A donor in a square quantum well in a strong magnetic field

A unit charge sits at the origin, and the electron is kept to 0 < z < 4 by hard walls, with no image forces. In effective atomic units the nonrelativistic electron has H = ½(p + A)² − 100 − 1/r, with A = 100(−y, x, 0), so B = 200, and the lowest Landau level is at 0. In the 3D continuum, enclose E, the lowest level with L_z = −1.

Bounds, including those on constants and percentages, are rounded outwards (lower ones down, upper ones up), as are the least and greatest depths. Gaps and percentages come from the printed numbers.

Since 1/r ≤ 1/z, one-dimensional hydrogen gives E ≥ −1/2. Binding is measured from the empty well's lowest level, (1/32)π² ≈ 0.3084251.

The Landau level n costs 200n. Let Vₙ(z) be the attraction's element between levels 0 and n. A unit charge at the origin has V₀ = 10·[(1 − 2ζ²)g + 2ζ]/2, with ζ = 10·|z| and g = √π exp(ζ²) erfc ζ. That peaks at ½√(100π) ≤ 8.87, where (Vₙ/V₀)² = 1/8, 3/64 and 25/1024 for n = 1, 2, 3, and falls as 1/|z| − 0.01/|z|³. On n ≥ 1, a computed matrix norm gives 1/r ≤ 0.73n√B, so the attraction and E use at most 0.73/√200 + 0.30843/200 ≤ 0.054 of those levels' cost. Completing the square on them puts E between the lowest levels of the 1D wells V₀ and
  W = V₀ + Y/0.946,  Y = Σ Vₙχₙ over all n ≥ 1.
Freezing z gives χₙ = Vₙ/(200n), and Schur's test allows the smoothed χₙ = (200n + ½p_z²)⁻¹Vₙ, taken on the whole line. The table's Y is summed from unrounded Vₙ.
z | axial attraction | V₀ | V₁ | V₂ | frozen Y | smoothed Y
0 | ∞ | 8.86 | 3.13 | 1.9 | 0.066 | 0.048
0.025 | 40.0 | 8.47 | 2.77 | 1.6 | 0.048 | 0.039
0.05 | 20.0 | 7.73 | 2.17 | 1.1 | 0.028 | 0.025
0.1 | 10.0 | 6.21 | 1.23 | 0.46 | 0.0082 | 0.0092
0.2 | 5.00 | 4.16 | 0.422 | 0.091 | 9.1e-4 | 0.0012
0.5 | 2.00 | 1.93 | 0.0480 | 0.0029 | 1.2e-5 | 1.3e-5
2 | 0.500 | 0.499 | 8.74e-4 | 4.0e-6 | 3.8e-9 | 3.8e-9

The nodes of u″ = −q²u, q² = 2(depth + ε), count the levels below ε. Take ε = −0.557 with the frozen W's greatest depth in each step, and ε = −0.349 with V₀'s least. Start from u(0) = 0, and carry q and u′/u unrounded.
z | greatest | q | final u′/u | least | q | final u′/u
0 to 0.17 | 8.94 | 4.09 | 4.90 | 4.64 | 2.93 | 5.39
0.17 to 0.27 | 4.66 | 2.86 | 2.70 | 3.3 | 2.43 | 3.09
0.27 to 0.36 | 3.32 | 2.35 | 1.76 | 2.59 | 2.12 | 2.09
0.36 to 0.45 | 2.6 | 2.02 | 1.20 | 2.11 | 1.88 | 1.49
0.45 to 0.55 | 2.13 | 1.77 | 0.783 | 1.76 | 1.68 | 1.05
0.55 to 0.66 | 1.77 | 1.56 | 0.472 | 1.48 | 1.50 | 0.713
0.66 to 0.77 | 1.49 | 1.37 | 0.252 | 1.27 | 1.36 | 0.471
0.77 to 0.89 | 1.29 | 1.21 | 0.0730 | 1.1 | 1.23 | 0.274
0.89 to 1 | 1.12 | 1.06 | −0.0510 | 0.99 | 1.13 | 0.128
1 to 1.2 | 0.994 | 0.935 | −0.230 | 0.826 | 0.977 | −0.0632
1.2 to 1.4 | 0.83 | 0.739 | −0.357 | 0.708 | 0.847 | −0.211
1.4 to 1.6 | 0.711 | 0.555 | −0.451 | 0.621 | 0.738 | −0.335
1.6 to 2 | 0.624 | 0.366 | −0.617 | 0.498 | 0.546 | −0.528
2 to 2.4 | 0.501 | 0.335i | −0.759 | 0.415 | 0.363 | −0.738
2.4 to 4 | 0.417 | 0.529i | −33.3 | 0.249 | 0.447i | 35.8 (after a node)
With 0 and 1 nodes, −0.557 ≤ E ≤ −0.349.

With fine steps, and χ₁ to χ_N smoothed and used in the trial f(z)(|0⟩ + Σχₙ|n⟩):
N | lower | upper | gap/binding | seconds
0 | −0.44018 | −0.44006 | 0.016% | 0.1
1 | −0.440177 | −0.440083 | 0.013% | 0.1
3 | −0.440178 | −0.440084 | 0.013% | 0.1
Relative gaps use the electron's binding energy at the best upper bound, 0.7485091. The adiabatic approximation, which keeps V₀ alone, has its level between −0.440134 and −0.440060. So the fine steps account for a gap of at most 0.0099%, and that approximation misses at most 0.016% of the binding. The binding energy is overstated 1.08 times by 1/r ≤ 1/z.

The adiabatic state has ⟨V₀⟩ ≈ 0.951, ⟨z⟩ ≈ 1.4 and √⟨z²⟩ ≈ 1.57 (uncertified), and rms distance from the axis √(4/200) ≈ 0.141.

Varying the lower wall's z at fixed width:
lower wall's z | lower | upper
0 | −0.440178 | −0.440084
−0.5 | −2.50768 | −2.50681
−1 | −3.25566 | −3.25476
−1.5 | −3.33816 | −3.33729
−2 | −3.34580 | −3.34494